A contact force in a linear-plus-quadratic potential

(a) A particle on the line has H = −d²/dx² + 3δ(x) + V with V = 2x² − 2|x| (ħ²/2m = 1). Enclose its lowest energy E₀.
(b) As in (a), with V = 4x² − 2|x|.
(c) As in (a), with V = 9x² − 2|x|.

Bounds are rounded outwards (lower ones down, upper ones up). Gaps and percentages come from the rounded numbers as printed.

(a) The ground state is even, so work on x > 0. The energy is ∫(ψ′² + Vψ²) + (3/2)ψ(0)². Completing the square with any W gives ∫((ψ′ + Wψ)² + Uψ²), with U = V + W′ − W², plus a boundary term. The boundary term is (W(0) + 3/2)ψ(0)², so W(0) = −3/2 gives E₀ ≥ inf U.

With W = ax − 3/2, inf U is largest near a = 1.41. For W = 4x/3 − 3/2, U = 2x² − 2x + 4/3 − (16x²/9 − 4x + 9/4), and
  U + 11/12 = 2x²/9 + 2x ≥ 0
so E₀ ≥ −11/12 > −0.92.

With W = ax/(x + 2) − 3/2, inf U is largest near a = 6.36. For W = 19x/(3(x + 2)) − 3/2, U = 2x² − 2x + 38/(3(x + 2)²) − (29x − 18)²/(36(x + 2)²), and
  (x + 2)²(U − 11/12) = 2x⁴ + 6x³ − 437x²/18 + 52x/3 = 2x²(x − 1)² + 10x(x − 473/360)² + 911x/12960 ≥ 0
so E₀ ≥ 11/12 > 0.91.

Upper bound. In this form of the energy a trial state needs no condition at 0. Take ψ = (1 + 4x)φ with φ = e^(−3x/2), so that ψ′/φ = 5/2 − 6x. Averaging over the normalized φ², ⟨xⁿ⁺¹⟩/⟨xⁿ⟩ = (n + 1)/3, so ⟨x⟩ = 1/3, ⟨x²⟩ = 2/9, ⟨x³⟩ = 2/9 and ⟨x⁴⟩ = 8/27. Then
  norm = ⟨16x² + 8x + 1⟩ = 32/9 + 8/3 + 1 = 65/9
  kinetic = ⟨36x² − 30x + 25/4⟩ = 8 − 10 + 25/4 = 17/4
  potential = ⟨32x⁴ − 16x³ − 14x² − 2x⟩ = 256/27 − 32/9 − 28/9 − 2/3 = 58/27
Also ψ(0)²/∫φ² = 3, so E₀ ≤ (17/4 + 58/27 + 9/2)/(65/9) = 1177/780 < 1.51.

Take ψ = (1 + 3x + 21x²/2)φ with φ = e^(−5x/2), so that ψ′/φ = −105x²/4 + 27x/2 + 1/2. Averaging over the normalized φ², ⟨xⁿ⁺¹⟩/⟨xⁿ⟩ = (n + 1)/5, so ⟨x⟩ = 1/5, ⟨x²⟩ = 2/25, ⟨x³⟩ = 6/125, ⟨x⁴⟩ = 24/625, ⟨x⁵⟩ = 24/625 and ⟨x⁶⟩ = 144/3125. Then
  norm = ⟨441x⁴/4 + 63x³ + 30x² + 6x + 1⟩ = 2646/625 + 378/125 + 12/5 + 6/5 + 1 = 7411/625
  kinetic = ⟨11025x⁴/16 − 2835x³/4 + 156x² + 27x/2 + 1/4⟩ = 1323/50 − 1701/50 + 312/25 + 27/10 + 1/4 = 787/100
  potential = ⟨441x⁶/2 − 189x⁵/2 − 66x⁴ − 48x³ − 10x² − 2x⟩ = 31752/3125 − 2268/625 − 1584/625 − 288/125 − 4/5 − 2/5 = 1542/3125
Also ψ(0)²/∫φ² = 5, so E₀ ≤ (787/100 + 1542/3125 + 15/2)/(7411/625) < 1.34.

So 0.91 ≤ E₀ ≤ 1.34, a gap of 24% of the zero-point energy (1.77). Numerically (uncertified) E₀ ≈ 1.271. On the same scale the lower bounds −0.92 and 0.91 miss it by 124% and 20%, and the upper bounds 1.51 and 1.34 by 14% and 3.9%.

(b) The boundary term is (W(0) + 3/2)ψ(0)², so W(0) = −3/2 gives E₀ ≥ inf U.

With W = ax − 3/2, inf U is largest near a = 2.00. For W = 2x − 3/2, U = 4x² − 2x + 2 − (4x² − 6x + 9/4), and
  U + 1/4 = 4x ≥ 0
so E₀ ≥ −1/4 = −0.25.

With W = ax/(x + 2) − 3/2, inf U is largest near a = 8.58. For W = 17x/(2(x + 2)) − 3/2, U = 4x² − 2x + 17/(x + 2)² − (7x − 3)²/(x + 2)², and
  (x + 2)²(U − 2) = 4x⁴ + 14x³ − 43x² + 26x = 4x²(x − 1)² + 22x(x − 47/44)² + 79x/88 ≥ 0
so E₀ ≥ 2.

Upper bound. Take ψ = (1 + 5x)φ with φ = e^(−2x), so that ψ′/φ = 3 − 10x. Averaging over the normalized φ², ⟨xⁿ⁺¹⟩/⟨xⁿ⟩ = (n + 1)/4, so ⟨x⟩ = 1/4, ⟨x²⟩ = 1/8, ⟨x³⟩ = 3/32 and ⟨x⁴⟩ = 3/32. Then
  norm = ⟨25x² + 10x + 1⟩ = 25/8 + 5/2 + 1 = 53/8
  kinetic = ⟨100x² − 60x + 9⟩ = 25/2 − 15 + 9 = 13/2
  potential = ⟨100x⁴ − 10x³ − 16x² − 2x⟩ = 75/8 − 15/16 − 2 − 1/2 = 95/16
Also ψ(0)²/∫φ² = 4, so E₀ ≤ (13/2 + 95/16 + 6)/(53/8) = 295/106 < 2.784.

Take ψ = (1 + 4x + 12x²)φ with φ = e^(−3x), so that ψ′/φ = −36x² + 12x + 1. Averaging over the normalized φ², ⟨xⁿ⁺¹⟩/⟨xⁿ⟩ = (n + 1)/6, so ⟨x⟩ = 1/6, ⟨x²⟩ = 1/18, ⟨x³⟩ = 1/36, ⟨x⁴⟩ = 1/54, ⟨x⁵⟩ = 5/324 and ⟨x⁶⟩ = 5/324. Then
  norm = ⟨144x⁴ + 96x³ + 40x² + 8x + 1⟩ = 8/3 + 8/3 + 20/9 + 4/3 + 1 = 89/9
  kinetic = ⟨1296x⁴ − 864x³ + 72x² + 24x + 1⟩ = 24 − 24 + 4 + 4 + 1 = 9
  potential = ⟨576x⁶ + 96x⁵ − 32x⁴ − 48x³ − 12x² − 2x⟩ = 80/9 + 40/27 − 16/27 − 4/3 − 2/3 − 1/3 = 67/9
Also ψ(0)²/∫φ² = 6, so E₀ ≤ (9 + 67/9 + 9)/(89/9) = 229/89 < 2.574.

So 2.000 ≤ E₀ ≤ 2.574, a gap of 21% of the zero-point energy (2.77). Numerically (uncertified) E₀ ≈ 2.5205. On the same scale the lower bounds −0.250 and 2.000 miss it by 100% and 19%, and the upper bounds 2.784 and 2.574 by 9.5% and 1.9%.

(c) The boundary term is (W(0) + 3/2)ψ(0)², so W(0) = −3/2 gives E₀ ≥ inf U.

With W = ax − 3/2, inf U is largest near a = 3.00. For W = 3x − 3/2, U = 9x² − 2x + 3 − (9x² − 9x + 9/4), and
  U − 3/4 = 7x ≥ 0
so E₀ ≥ 3/4 = 0.75.

With W = ax/(x + 2) − 3/2, inf U is largest near a = 11.8. For W = 35x/(3(x + 2)) − 3/2, U = 9x² − 2x + 70/(3(x + 2)²) − (61x − 18)²/(36(x + 2)²), and
  (x + 2)²(U − 43/12) = 9x⁴ + 34x³ − 1421x²/18 + 116x/3 = x(x − 1)²(9x + 20) + 32x(x − 3/4)² + x²/18 + 2x/3 ≥ 0
so E₀ ≥ 43/12 > 3.58.

Upper bound. Take ψ = (1 + 5x)φ with φ = e^(−5x/2), so that ψ′/φ = 5/2 − 25x/2. Averaging over the normalized φ², ⟨xⁿ⁺¹⟩/⟨xⁿ⟩ = (n + 1)/5, so ⟨x⟩ = 1/5, ⟨x²⟩ = 2/25, ⟨x³⟩ = 6/125 and ⟨x⁴⟩ = 24/625. Then
  norm = ⟨25x² + 10x + 1⟩ = 2 + 2 + 1 = 5
  kinetic = ⟨625x²/4 − 125x/2 + 25/4⟩ = 25/2 − 25/2 + 25/4 = 25/4
  potential = ⟨225x⁴ + 40x³ − 11x² − 2x⟩ = 216/25 + 48/25 − 22/25 − 2/5 = 232/25
Also ψ(0)²/∫φ² = 5, so E₀ ≤ (25/4 + 232/25 + 15/2)/5 = 2303/500 < 4.61.

Take ψ = (1 + 5x + 18x²)φ with φ = e^(−4x), so that ψ′/φ = −72x² + 16x + 1. Averaging over the normalized φ², ⟨xⁿ⁺¹⟩/⟨xⁿ⟩ = (n + 1)/8, so ⟨x⟩ = 1/8, ⟨x²⟩ = 1/32, ⟨x³⟩ = 3/256, ⟨x⁴⟩ = 3/512, ⟨x⁵⟩ = 15/4096 and ⟨x⁶⟩ = 45/16384. Then
  norm = ⟨324x⁴ + 180x³ + 61x² + 10x + 1⟩ = 243/128 + 135/64 + 61/32 + 5/4 + 1 = 1045/128
  kinetic = ⟨5184x⁴ − 2304x³ + 112x² + 32x + 1⟩ = 243/8 − 27 + 7/2 + 4 + 1 = 95/8
  potential = ⟨2916x⁶ + 972x⁵ + 189x⁴ − 32x³ − 11x² − 2x⟩ = 32805/4096 + 3645/1024 + 567/512 − 3/8 − 11/32 − 1/4 = 47953/4096
Also ψ(0)²/∫φ² = 8, so E₀ ≤ (95/8 + 47953/4096 + 12)/(1045/128) = 29149/6688 < 4.36.

So 3.58 ≤ E₀ ≤ 4.36, a gap of 18% of the zero-point energy (4.39). Numerically (uncertified) E₀ ≈ 4.283. On the same scale the lower bounds 0.75 and 3.58 miss it by 80% and 16%, and the upper bounds 4.61 and 4.36 by 7.4% and 1.8%.